Dicke model of 2 qubits with a direct dipole coupling

N = 2 qubits with Pauli matrices X, Y, Z couple to an untruncated mode through q = a + a† and y = ΣXᵢ/√N. In units of a's quantum,
H = a†a + ΣZᵢ + 0.2qy + 0.25y².
Enclose the ground energy E over all spin sectors, and ⟨q²⟩.

Bounds and percentage ranges are rounded outwards (lower ends down, upper ends up). Gaps and percentage errors come from the printed numbers.

With |A|² = A†A, a†a = |a − a†|²/4 + q²/4 − 1/2, so the commuting coordinates x = (q, y) have the potential xᵀKx/4, with K = [1, 0.4; 0.4, 1]. The qubits' splitting is Δ = 2. If their total spin were an oscillator (Holstein–Primakoff), the squared frequencies would be the eigenvalues of diag(1, 2)(K + diag(0, 2)), so z² − 7z + 5.68 = 0 and z ≈ 0.937, 6.06. The unrounded roots estimate E as (Σ√z − 3)/2 − 2 ≈ −1.78488. A product state with ⟨X⟩ = 0, and each mode in its best Gaussian state, gives E ≤ −1.75000. Ritz's method on 243 permutation-symmetric states about it gives E ≤ −1.77646, a gain of C ≈ 0.0265.

From below, subtract |A|²/4 for one operator A on each mode and each qubit, as if the ground state were a Gaussian in x.
For a: A = (a − a†) + 0.984q + 0.125y. Its commutator leaves (0.984 − 1)/2 = −0.008.
For a qubit: A = −icY + 1.249(X − y/√2) + (0.174q + 1.595y)/√2. Its own X has the weight 1.249 + (1.595 − 1.249)/2 = 1.422, so c = 2/1.422 ≈ 1.40647 makes the commutator supply Z. In the sum over the group, Σ(X − y/√N)² = N − y² and its cross terms cancel, so the group costs 2(c² + 1.249²)/4 ≤ 1.76908.
Let W's rows be the linear forms in x that end each A. What is left of K is
K + diag(0, 1.249²) − WᵀW = [0.001468, −0.00053; −0.00053, 0.000351].
That is positive semidefinite, with the nonzero pivots 0.0015, 1.6e-4, so E ≥ −0.008 − 1.76908 = −1.77708.

With more digits, and with parts of W left out:
restriction | lower bound | gap/C | time
no x in the mode's A (adiabatic) | −2.266 | 18 | 10 ms
W diagonal | −1.966 | 7.2 | 10 ms
no q in the qubits' A | −1.801 | 0.93 | 10 ms
no y in the mode's A | −1.7815 | 0.19 | 10 ms
no restriction | −1.77660 | 0.0053 | 10 ms
The oscillator estimate is too low by 31% to 32% of C.

Re-optimized squares give H + 0.01q² ≥ −1.76641 and H − 0.01q² ≥ −1.78701. Subtracting E ≤ −1.77646 and dividing shows 1.005 ≤ ⟨q²⟩ ≤ 1.055 in the ground state, where a's vacuum has 1.

With one thing changed, and C taken afresh in each row:
change | product state's energy (⟨X⟩ = 0) | oscillator estimate | E | gap/C
mode–qubit couplings × 0.25 | −1.7500000 | −1.7758475 | [−1.7662432, −1.7662356] | 4.7e-4
× 0.5 | −1.750000 | −1.777632 | [−1.768288, −1.768257] | 0.0017
× 0.75 | −1.750000 | −1.780630 | [−1.771723, −1.771652] | 0.0033
× 1.5 | −1.75000 | −1.79738 | [−1.79094, −1.79058] | 0.0089
× 2 | −1.75000 | −1.81587 | [−1.81216, −1.81138] | 0.013
each N × 4 | −7.750000 | −7.784880 | [−7.783071, −7.783001] | 0.0021
each N × 20 | −39.750000 | −39.784880 | [−39.784530, −39.784513] | 4.9e-4